Lowest level of a quantum-well structure with 150 meV barriers

In this cross-section the outer rectangles reach to infinity. The inner columns are 5, 5 and 8 nm wide, and the inner rows, from the top, 6 and 4 nm high.

  1   [2]   3    4    5
  6   [7]  [8]  [9]  10
 11  [12] [13] [14] [15]
 16   17   18  [19]  20

Brackets mark the well material, with V = 0 and effective mass m = 0.067. Elsewhere V = 150 meV and m = 0.084. Bound the lowest level E of −∇·c∇ + V in the plane, where c = (38.1/m) meV·nm², and its binding energy below the continuum of the quantum wells. Where is the coarse lower bound's slack?

Bounds, including those on the binding energy, are rounded outwards (lower ones down, upper ones up). Gaps and binding energies come from the printed bounds.

In meV and nm, c = 568.7 in the well and 453.6 outside. Motion along any one column or row costs at least that line's one-dimensional lowest level ε.

line | well widths | ε ≥
column 1, 6, 11, 16 | no well | 150
column 2, 7, 12, 17 | unbounded | 0
column 3, 8, 13, 18 | 10 nm | 26.9
column 4, 9, 14, 19 | unbounded | 0
column 5, 10, 15, 20 | 4 nm | 75.2
row 1, 2, 3, 4, 5 | 5 nm | 61.3
row 6, 7, 8, 9, 10 | 18 nm | 11.1
row 11, 12, 13, 14, 15 | unbounded | 0
row 16, 17, 18, 19, 20 | 8 nm | 36.1

The outermost lines put the continuum's edge between 36.1231 and 36.1232. With ε as the potential along the other axis, and the smaller c throughout, the adiabatic bound is E ≥ 17.6 by columns and 20.9 by rows. Hard walls around an 18×10 nm rectangle give E ≤ 568.7×53π²/4050 ≤ 73.5, too high to show binding.

Hersch's method gives each shared border its own number p, and adds p∫ψ² over that border to the energy on one side and −p∫ψ² on the other, which changes nothing in total. Each rectangle then separates into intervals with these Robin coefficients at their ends (c∂ψ/∂n + pψ = 0), and E is at least the lowest rectangle's level. The table gives each interval's two coefficients and its ground state, with rounded constants and coordinates measured within the rectangle, and adds up the exact levels, each rounded down.

rectangle | x ends: ground state | y ends: ground state | level ≥
1 | (open, −228): exp(0.503x) | (−54, open): exp(−0.119y) | 150 − 114.7 − 6.5 = 28.8
2 | (228, 86): cos(0.287x − 0.95) | (−100, open): exp(−0.176y) | 46.8 − 17.6 = 29.2
3 | (−86, −12): cosh(0.239(5−x) − 0.11) | (−208, open): exp(−0.459y) | 150 − 25.9 − 95.4 = 28.7
4 | (12, 192): sin(0.168(8−x) + 0.38) | (−246, open): exp(−0.542y) | 150 + 12.8 − 133.5 = 29.3
5 | (−192, open): exp(−0.423x) | (−134, open): exp(−0.295y) | 150 − 81.3 − 39.6 = 29.1
6 | (open, −246): exp(0.542x) | (30, 54): cos(0.166y − 0.38) | 150 − 133.5 + 12.5 = 29.0
7 | (246, −48): sin(0.144x + 0.32) | (26, 100): cos(0.174y − 0.26) | 11.7 + 17.2 = 28.9
8 | (48, −4): cos(0.115x − 0.63) | (10, 208): sin(0.195(6−y) + 0.49) | 7.4 + 21.6 = 29.0
9 | (4, 184): sin(0.148(8−x) + 0.43) | (−18, 246): sin(0.169(6−y) + 0.37) | 12.5 + 16.2 = 28.7
10 | (−184, open): exp(−0.406x) | (−144, 134): cosh(0.318(6−y) + 1.7) | 150 − 74.7 − 45.9 = 29.4
11 | (open, −248): exp(0.547x) | (152, −30): sin(0.181y + 0.50) | 150 − 135.6 + 14.9 = 29.3
12 | (248, −76): sin(0.0383x + 0.088) | (244, −26): sin(0.222y + 0.48) | 0.8 + 28.1 = 28.9
13 | (76, −26): cos(0.0999x − 0.93) | (144, −10): cos(0.202y − 0.90) | 5.6 + 23.3 = 28.9
14 | (26, 116): cos(0.153x − 0.29) | (48, 18): cos(0.165y − 0.47) | 13.2 + 15.5 = 28.7
15 | (−116, open): exp(−0.204x) | (100, 144): cos(0.304y − 0.52) | −23.7 + 52.6 = 28.9
16 | (open, −178): exp(0.392x) | (open, −152): exp(0.335y) | 150 − 69.9 − 51.0 = 29.1
17 | (178, −32): sin(0.153x + 0.37) | (open, −244): exp(0.538y) | 150 + 10.6 − 131.3 = 29.3
18 | (32, −180): cosh(0.407x + 0.18) | (open, −144): exp(0.317y) | 150 − 75.0 − 45.8 = 29.2
19 | (180, 212): sin(0.240(8−x) + 0.57) | (open, −48): exp(0.0844y) | 32.7 − 4.1 = 28.6
20 | (−212, open): exp(−0.467x) | (open, −100): exp(0.220y) | 150 − 99.1 − 22.1 = 28.8

Hence E ≥ 28.6, set by rectangle 19. Subdividing tightens this. Each row below uses the optimal p on its grid for the lower bound, and Rayleigh–Ritz with piecewise biquadratic functions for the upper one. Those end in exponential tails.

parts per inner side | per open side | numbers p | lower | upper | gap/binding | time
1 | 1 | 31 | 28.88 | 32.59 | 60% | 6 ms
2 | 2 | 142 | 29.67 | 30.27 | 9.7% | 20 ms
4 | 4 | 604 | 29.858 | 29.939 | 1.3% | 40 ms
8 | 8 | 2488 | 29.909 | 29.931 | 0.36% | 0.2 s
16 | 17 | 10676 | 29.9243 | 29.9294 | 0.082% | 1.3 s

It binds by 6.1937 to 6.1989 meV (the table divides by the first), where the adiabatic bound allows 15.3 and the certificate 7.6.

With undivided rectangles, the best p makes all 20 levels equal, and their Lagrange multipliers act as probabilities. On the best trial state the 20 inequalities have a total slack of 29.9294 − 28.88 ≈ 1.0. The shares, uncertified, are:

rectangle | multiplier | trial probability | slack
19 | 23.7% | 21.1% | 14.3%
14 | 18.6% | 19.9% | 9.6%
9 | 17.0% | 18.5% | 4.6%
8 | 13.4% | 13.6% | 2.9%
13 | 9.3% | 9.3% | 7.1%
7 | 5.4% | 5.5% | 2.2%
12 | 2.6% | 2.7% | 0.5%
18 | 1.9% | 2.1% | 29.6%
15 | 2.6% | 2.0% | 5.2%
20 | 1.2% | 1.2% | 8.6%
2 | 1.5% | 1.1% | 3.1%
3 | 0.8% | 0.8% | 4.7%
10 | 0.7% | 0.8% | 5.6%
4 | 0.6% | 0.7% | 0.3%
17 | 0.2% | 0.2% | 1.2%
the other five together | 0.5% | 0.5% | 0.5%